How low can the energy of CsAu go?

134 nonrelativistic electrons move in the continuum among 2 fixed point nuclei: one of charge 79 and one of charge 55. All Coulomb terms are included. E is the infimum of the ground-state energy, in hartrees, over all positions of the nuclei at which balls around them don't overlap, of radius 1.4 bohr for Au and 1.4 bohr for Cs. Bound it by hand.

Final and intermediate bounds are rounded outwards (lower ones down, upper ones up) unless marked ≈, with the constant K rounded down. Gaps come from the printed bounds.

1. The united atom. Drop every repulsion, and give a nucleus of charge Z the share Z/134 of the kinetic energy. The Hamiltonian becomes an average of bare atoms of charge 134, whose shells fill as 2, 8, 18, 32, 50, 24:
E ≥ −8978·(2 + 8/4 + 18/9 + 32/16 + 50/25 + 24/36) = −287296/3 ≥ −95770.

2. The nearest nucleus. The potential is linear in each nuclear charge, so at worst each is 0 or 79. By Baxter's inequality the whole potential energy is at least −Σ 159/dᵢ, where dᵢ is electron i's distance from the nearest nucleus. The kinetic energy at density ρ is at least K∫ρ^(5/3) (Lieb–Thirring), with K = 2.23 (Frank, Hundertmark, Jex and Nam), and Kρ^(5/3) − Wρ ≥ −cW₊^(5/2) with c = 0.4(0.6/K)^(3/2). Here c ≤ 0.0559. For W = 159/d − 159/0.2, ∫W₊^(5/2) ≤ 2·(5π²/4)·159^(5/2)·√0.2 ≤ 3518000, so
E ≥ −0.0559·3518000 − 134·159/0.2 ≥ −303190.

3. Neutral balls. By Lieb and Oxford, Σ 1/rᵢⱼ averages at least the Hartree energy D less 1.68∫ρ^(4/3). Since 1.68ρ^(4/3) ≤ 0.07ρ^(5/3) + 0.84²ρ/0.07, that costs 0.84²·134/0.07 ≤ 1351 and leaves K = 2.16, with c ≤ 0.0586. Replace D by its tangent at a set of spherical clouds, each of which screens one nucleus to W = Z(1 − r/R)²/r within a radius R that fits in its ball. By Newton's theorem the clouds' mutual energy cancels the nuclear repulsion. Each cloud's own energy is 2Z²/(3R), and ∫W^(5/2) = (2048π/693)Z^(5/2)√R.
Au, with R = 0.42: 2·79²/(3·0.42) + 0.0586·(2048π/693)·79^(5/2)·√0.42 ≤ 29470
Cs, with R = 0.48: 2·55²/(3·0.48) + 0.0586·(2048π/693)·55^(5/2)·√0.48 ≤ 12660
So E ≥ −29470 − 12660 − 1351 ≥ −43490.

4. Separate atoms as the trial state. For this bound, take the fillings 1s² 2p⁶ 2s² 3d¹⁰ 3s² 3p⁶ 4f¹⁴ 4s² 4p⁶ 4d¹⁰ 5g¹⁸ 5s¹ and 1s² 2p⁶ 2s² 3d¹⁰ 3s² 3p⁶ 4f¹⁴ 4s² 4p⁶ 4d⁵, which needn't be the atom's own. Average over determinants and drop exchange. By Newton's theorem each pair repels by at most ⟨1/r⟩ of its later member, so each subshell sees a point charge Z* and can be hydrogenic. Within a nodeless one there is a further factor 1 − C(4n, 2n)/16ⁿ, at most 5/8 for 1s, 0.73 for 2p, 0.78 for 3d, 0.81 for 4f and 0.83 for 5g. Some combination of hydrogenic 1s, 2s, 3s, 4s and 5s is orthogonal to the 1s, 2s, 3s and 4s already chosen, and serves as 5s with energy at most −Z*²/50; likewise for 2s, 3s, 3p, 4s, 4p and 4d.
Au 1s²: Z* = 79 − 5/16 = 78.6875, energy −2·78.6875²/2 ≤ −6191
Au 2p⁶: Z* = 79 − 2 − 2.5·0.73 = 75.175, energy −6·75.175²/8 ≤ −4238
Au 2s²: Z* = 79 − 8 − 0.5 = 70.5, energy −2·70.5²/8 ≤ −1242
Au 3d¹⁰: Z* = 79 − 10 − 4.5·0.78 = 65.49, energy −10·65.49²/18 ≤ −2382
Au 3s²: Z* = 79 − 20 − 0.5 = 58.5, energy −2·58.5²/18 ≤ −380
Au 3p⁶: Z* = 79 − 22 − 2.5 = 54.5, energy −6·54.5²/18 ≤ −990
Au 4f¹⁴: Z* = 79 − 28 − 6.5·0.81 = 45.735, energy −14·45.735²/32 ≤ −915
Au 4s²: Z* = 79 − 42 − 0.5 = 36.5, energy −2·36.5²/32 ≤ −83
Au 4p⁶: Z* = 79 − 44 − 2.5 = 32.5, energy −6·32.5²/32 ≤ −198
Au 4d¹⁰: Z* = 79 − 50 − 4.5 = 24.5, energy −10·24.5²/32 ≤ −187
Au 5g¹⁸: Z* = 79 − 60 − 8.5·0.83 = 11.945, energy −18·11.945²/50 ≤ −51
Au 5s¹: Z* = 79 − 78 = 1, energy −1²/50 = −0.02
Cs 1s²: Z* = 55 − 5/16 = 54.6875, energy −2·54.6875²/2 ≤ −2990
Cs 2p⁶: Z* = 55 − 2 − 2.5·0.73 = 51.175, energy −6·51.175²/8 ≤ −1964
Cs 2s²: Z* = 55 − 8 − 0.5 = 46.5, energy −2·46.5²/8 ≤ −540
Cs 3d¹⁰: Z* = 55 − 10 − 4.5·0.78 = 41.49, energy −10·41.49²/18 ≤ −956
Cs 3s²: Z* = 55 − 20 − 0.5 = 34.5, energy −2·34.5²/18 ≤ −132
Cs 3p⁶: Z* = 55 − 22 − 2.5 = 30.5, energy −6·30.5²/18 ≤ −310
Cs 4f¹⁴: Z* = 55 − 28 − 6.5·0.81 = 21.735, energy −14·21.735²/32 ≤ −206
Cs 4s²: Z* = 55 − 42 − 0.5 = 12.5, energy −2·12.5²/32 ≤ −9.7
Cs 4p⁶: Z* = 55 − 44 − 2.5 = 8.5, energy −6·8.5²/32 ≤ −13
Cs 4d⁵: Z* = 55 − 50 − 2 = 3, energy −5·3²/32 ≤ −1.4
Adding the atoms, E ≤ −16857.02 − 7122.1 ≤ −23970.

Result: −43490 ≤ E ≤ −23970. Relative to the trial state's total binding, 23970, the gaps are 300% (united atom), 1165% (Baxter and Lieb–Thirring) and 81.4% (neutral balls). Step 1 isn't extensive: for 3 copies of CsAu the united atom gives −80802·(2 + 8/4 + 18/9 + 32/16 + 50/25 + 72/36 + 98/49 + 122/64) ≈ −1285000, below step 2's −909570.